Low levels of a sum of two powers in six dimensions, bounded by tangent power laws

In the continuum in six dimensions, H = −∇² + V(r) (ħ = 1, mass ½), with V(r) = r⁴ + 0.2√r. A level (n,ℓ) has n radial nodes and angular momentum ℓ. Bound (0,0), (0,1), (1,0), (1,1), (0,3), (2,0), (1,2), (2,1) and (3,0), with errors relative to each level's kinetic energy.

Bounds are rounded outwards (lower ones down, upper ones up). Errors and gaps come from the printed numbers.

Here V′ = 0.1/√r + 4r³ is positive, and V″ = 12r² − 0.05/r^(3/2). If V is a convex function of h(r), each tangent c + a h lies below V and bounds every level from below, by min–max. Concavity gives upper bounds. Any contact radius t is valid. The tables round the best t, and give the tangent's a and c, the level in the potential a h, and the bound that results. Errors are measured from the middle of the node count's intervals, in the last table.

For h = −1/r, rV″ + 2V′ = 0.15/√r + 20r³ is positive, so V is convex in h. Then a = 0.1t^(3/2) + 4t⁵ and c = 0.3√t + 5t⁴. The Coulomb levels give E ≥ c − 0.25a²/N², with N = n + ℓ + 2.5. This is best where t³V′ = 0.1t^(5/2) + 4t⁶ equals 2N².
level | N | t | a | c | level of a h | lower | error
(0,0) | 2.5 | 1.21 | 10.508 | 11.048 | −4.417 | 6.63 | 42%
(0,1) | 3.5 | 1.35 | 18.093 | 16.956 | −6.681 | 10.27 | 33%
(1,0) | 3.5 | 1.35 | 18.09 | 16.96 | −6.68 | 10.2 | 68%
(1,1) | 4.5 | 1.47 | 27.635 | 23.71 | −9.43 | 14.2 | 59%
(0,3) | 5.5 | 1.57 | 38.352 | 30.75 | −12.16 | 18.5 | 23%
(2,0) | 4.5 | 1.47 | 27.635 | 23.71 | −9.43 | 14.2 | 78%
(1,2) | 5.5 | 1.57 | 38.352 | 30.75 | −12.16 | 18.5 | 52%
(2,1) | 5.5 | 1.57 | 38.352 | 30.75 | −12.16 | 18.5 | 70%
(3,0) | 5.5 | 1.57 | 38.352 | 30.75 | −12.16 | 18.5 | 83%

For h = √r, rV″ + V′/2 = 14r³ is positive, so V is convex in h. Then a = 0.2 + 8t^(7/2) and c = −7t⁴. By scaling, E ≥ c + ε a^(4/5), where ε is a node-count bound for −∇² + √r.
level | ε | t | a | c | level of a h | lower | error
(0,0) | 2.4885 | 1.25 | 17.669 | −17.090 | 24.758 | 7.66 | 25%
(0,1) | 2.8118 | 1.39 | 25.5304 | −26.131 | 37.552 | 11.42 | 19%
(1,0) | 2.9914 | 1.46 | 30.283 | −31.81 | 45.80 | 13.9 | 38%
(1,1) | 3.242 | 1.56 | 38.13 | −41.46 | 59.68 | 18.2 | 33%
(0,3) | 3.3303 | 1.6 | 41.65 | −45.88 | 65.79 | 19.9 | 13%
(2,0) | 3.3963 | 1.63 | 44.43 | −49.41 | 70.66 | 21.2 | 41%
(1,2) | 3.4676 | 1.65 | 46.36 | −51.88 | 74.64 | 22.7 | 29%
(2,1) | 3.6044 | 1.71 | 52.51 | −59.85 | 85.71 | 25.8 | 38%
(3,0) | 3.7412 | 1.76 | 58.06 | −67.17 | 96.41 | 29.2 | 43%

For h = r⁴, rV″ − 3V′ = −0.35/√r is negative, so V is concave in h. Then a = 0.025/t^(7/2) + 1 and c = 0.175√t. By scaling, E ≤ c + ε a^(1/3), where ε is a node-count bound for −∇² + r⁴.
level | ε | t | a | c | level of a h | upper | error
(0,0) | 8.9281 | 1.31 | 1.0097 | 0.2003 | 8.9569 | 9.158 | 0.23%
(0,1) | 12.844 | 1.44 | 1.00698 | 0.2100 | 12.8738 | 13.084 | 0.13%
(1,0) | 18.311 | 1.57 | 1.00516 | 0.2193 | 18.3424 | 18.562 | 0.22%
(1,1) | 23.032 | 1.66 | 1.00424 | 0.2255 | 23.0645 | 23.290 | 0.15%
(0,3) | 21.591 | 1.64 | 1.004426 | 0.22411 | 21.62281 | 21.8470 | 0.059%
(2,0) | 28.963 | 1.76 | 1.003457 | 0.2322 | 28.9963 | 29.229 | 0.17%
(1,2) | 27.964 | 1.75 | 1.003526 | 0.2315 | 27.9968 | 28.229 | 0.11%
(2,1) | 34.306 | 1.84 | 1.00296 | 0.2374 | 34.3398 | 34.578 | 0.13%
(3,0) | 40.656 | 1.92 | 1.0025491 | 0.24249 | 40.69052 | 40.934 | 0.14%

A validated node count gives the true levels. They are shown with the gap between the best bounds above, the uncertified kinetic energy and mean radius, and the local power 1 + rV″/V′ there:
level | E between | envelope gap | ⟨T⟩ | ⟨r⟩ | power
(0,0) | 9.1442 and 9.1443 | 25% | 5.97 | 1.19 | 3.95
(0,1) | 13.0726 and 13.0727 | 19% | 8.58 | 1.33 | 3.97
(1,0) | 18.5349 and 18.5350 | 38% | 12.2 | 1.32 | 3.97
(1,1) | 23.2665 and 23.2666 | 33% | 15.4 | 1.44 | 3.98
(0,3) | 21.83853 and 21.83854 | 14% | 14.4 | 1.56 | 3.98
(2,0) | 29.1957 and 29.1958 | 42% | 19.3 | 1.44 | 3.98
(1,2) | 28.2083 and 28.2084 | 30% | 18.7 | 1.54 | 3.98
(2,1) | 34.5476 and 34.5477 | 38% | 22.9 | 1.54 | 3.98
(3,0) | 40.8960 and 40.8961 | 43% | 27.1 | 1.55 | 3.98

Of the eight steps between these levels in order of energy, the envelopes prove (0,0) < (0,1), (0,1) < (1,0) and (1,0) < (0,3).